Ground-state phase diagram of the hard-core lattice gas on the trellis lattice

The infinite trellis lattice has sites (0,0), (0,1), repeated with periods (2,0) and (1,2), with metric R² = x² + 3y². Each site has an occupation n = 0 or 1, and H = Σ V nᵢnⱼ − Σ μ nᵢ, counting each pair once, with couplings labelled by symmetry class. No two particles may form a pair of class 1, 2, 2′ or 3.

class | R² | example | pairs per site
1 | 3 | (0,0) to (0,1) | 1/2
2 | 4 | (1,−1) to (0,0) | 1
2′ | 4 | (0,0) to (2,0) | 1
3 | 7 | (0,0) to (2,1) | 1
4 | 12 | (3,−1) to (0,0) | 1
6 | 16 | (0,0) to (4,0) | 1

Bound the ground-state energy per site, E₀, for all real V₄, V₆ and μ.

With spatial averages θ = ⟨n⟩ and P = ⟨nᵢnⱼ⟩, the energy per site is E = −μθ + V₄P₄ + V₆P₆. An inequality that holds in every state of a small cluster can be averaged over all the cluster's symmetry images. That makes it a linear constraint on these moments in any configuration, periodic or not. Below, a, b, c, … are the values on a cluster's sites, in order, and brackets give the classes of their pairs.

On the right triangle a (1,−1), b (0,0), c (4,0) [ab excluded; ac in class 4; bc in 6], the integer N = a+b−c has ⟨N⟩ = θ and ⟨N²⟩ = 3θ − 2P₄ − 2P₆, so N(N−1) ≥ 0 gives L₁ = θ − P₄ − P₆ ≥ 0.
On the 5-site cluster a (−1,−1), b (1,−1), c (−2,0), d (0,0), e (2,0) [ab, ac, ad, bd, be, cd, de excluded; ae, bc in 4; ce in 6], N = a+b+c+d+e has ⟨N⟩ = 5θ and ⟨N²⟩ = 5θ + 4P₄ + 2P₆, so (N−1)(N−2) ≥ 0 gives L₂ = 1 − 5θ + 2P₄ + P₆ ≥ 0.
On a (0,0), b (2,0), c (0,1), d (2,1), e (−1,2), f (1,2), g (3,2), add these lines, whose means follow the arrows:
  e + g − (a + b + c + d + f) → −3θ
  −(cg + de) → −2P₄
  −eg → −P₆
  af + bf − (ae + bg) → 0, in a further class 5, with R² = 13
Over 19 allowed states the least sum is −1, so L₃ = 1 − 3θ − 2P₄ − P₆ ≥ 0.
On a (−2,0), b (0,0), c (2,0), d (−2,1), e (0,1), f (2,1), g (−1,2), k (1,2), l (3,2), add:
  g + l − (a + b + c + e) → −2θ
  −(dk + el) − 2fg → −4P₄
  ac − (df + gl) → −P₆
  ag + ck − (bg + cl) → 0, in class 5
Over 38 allowed states the least sum is −1, so L₄ = 1 − 2θ − 4P₄ − P₆ ≥ 0.
On a (−3,−1), b (−1,−1), c (1,−1), d (3,−1), e (−4,0), f (−2,0), g (0,0), k (2,0), l (4,0), m (−4,1), o (−2,1), p (0,1), r (2,1), s (4,1), t (−3,2), u (−1,2), v (1,2), w (3,2), β (−1,3), γ (1,3), add:
  4(b + c) + 2(t + w) − (e + l + o + r) − 2(g + p) − 5(f + k + m + s) → −16θ
  −4(ag + be + bk + cf + cl + dg + ov + pt + pw + ru) → −40P₄
  mp + ps − 2(tv + uw) − 3(eg + gl) − 4(ac + bd + or) → −20P₆
  4(am + ds) − 4(oβ + rγ) → 0, in class 5
  ep + gm + gs + lp − 2(tγ + wβ) → 0, in a further class 7, with R² = 19
Over 1,506 allowed states the least sum is −10, so L₅ = 5 − 8θ − 20P₄ − 10P₆ ≥ 0.

These, with the obvious P₄ ≥ 0 and P₆ ≥ 0, enclose a polytope with 8 vertices. As E is linear, its least value at a vertex bounds E₀ from below.

vertex | k with Lₖ = 0 | θ | P₄ | P₆ | E
I | 1 | 0 | 0 | 0 | 0
II | 1, 2, 3 | 1/4 | 0 | 1/4 | (V₆ − μ)/4
III | 2, 3, 4 | 1/4 | 1/8 | 0 | (V₄ − 2μ)/8
IV | 2 | 1/5 | 0 | 0 | −μ/5
V | 1, 4 | 1/6 | 1/6 | 0 | (V₄ − μ)/6
VI | 3, 4, 5 | 5/22 | 5/44 | 1/11 | (5V₄ + 4V₆ − 10μ)/44
VII | 1, 3, 5 | 5/22 | 1/11 | 3/22 | (2V₄ + 3V₆ − 5μ)/22
VIII | 1, 4, 5 | 5/24 | 1/8 | 1/12 | (3V₄ + 2V₆ − 5μ)/24

Periodic structures realize these:
I: the empty lattice.
II: particles only where 2x − y ≡ 0 mod 8 (4-site cell).
III: particles only where 2x − y ≡ 0, 7 mod 16 (8-site cell).
IV: particles only where 2x − y ≡ 0, 1 mod 10 (10-site cell).
V: particles only where x + 3y ≡ 0 mod 6 (12-site cell).
VI: particles only where 4x + 3y ≡ 0, 2, 9, 15, 18, 24, 31, 33, 34, 43 mod 44 (44-site cell).

No structure was found for VII or VIII, so the bounds do not meet everywhere. At μ = 1, V₄ = −4, V₆ = −2, for example, VIII and VI give −7/8 ≤ E₀ ≤ −19/22, a gap of 1.3% of the range of the realized vertices' energies, −19/22 to 0. A structure found away from the vertices narrows this gap. A realized vertex is a ground state wherever no adjacent vertex (in brackets) is lower:
I: V₆ ≥ μ (II), μ ≤ 0 (IV), V₄ ≥ μ (V).
II: μ ≥ V₆ (I), V₄ ≥ 2V₆ (III), μ ≥ 5V₆ (IV), 4V₄ + μ ≥ 5V₆ (VII).
III: 2V₆ ≥ V₄ (II), 2μ ≥ 5V₄ (IV), V₄ + 2μ ≥ 0 (V), 8V₆ + 2μ ≥ V₄ (VI).
IV: μ ≥ 0 (I), 5V₆ ≥ μ (II), 5V₄ ≥ 2μ (III).
V: μ ≥ V₄ (I), V₄ + 2μ ≤ 0 (III), 2V₆ ≥ V₄ + μ (VIII).
VI: V₄ ≥ 8V₆ + 2μ (III), 2V₆ ≥ V₄ (VII), 3V₄ + 5μ ≥ 2V₆ (VIII).

The last table starts from the box in which each moment has its own range, and admits the Lₖ by cluster size. It counts the region's vertices and those that a structure realizes. The searches whose results were kept took 1 s.

inequalities | vertices | realized | relative volume
none | 8 | 1 | 499
up to 3 sites | 4 | 1 | 83.1
up to 5 sites | 4 | 3 | 1.39
up to 7 sites | 5 | 4 | 1.04
up to 9 sites | 6 | 5 | 1.0004
up to 20 sites | 8 | 6 | 1.0000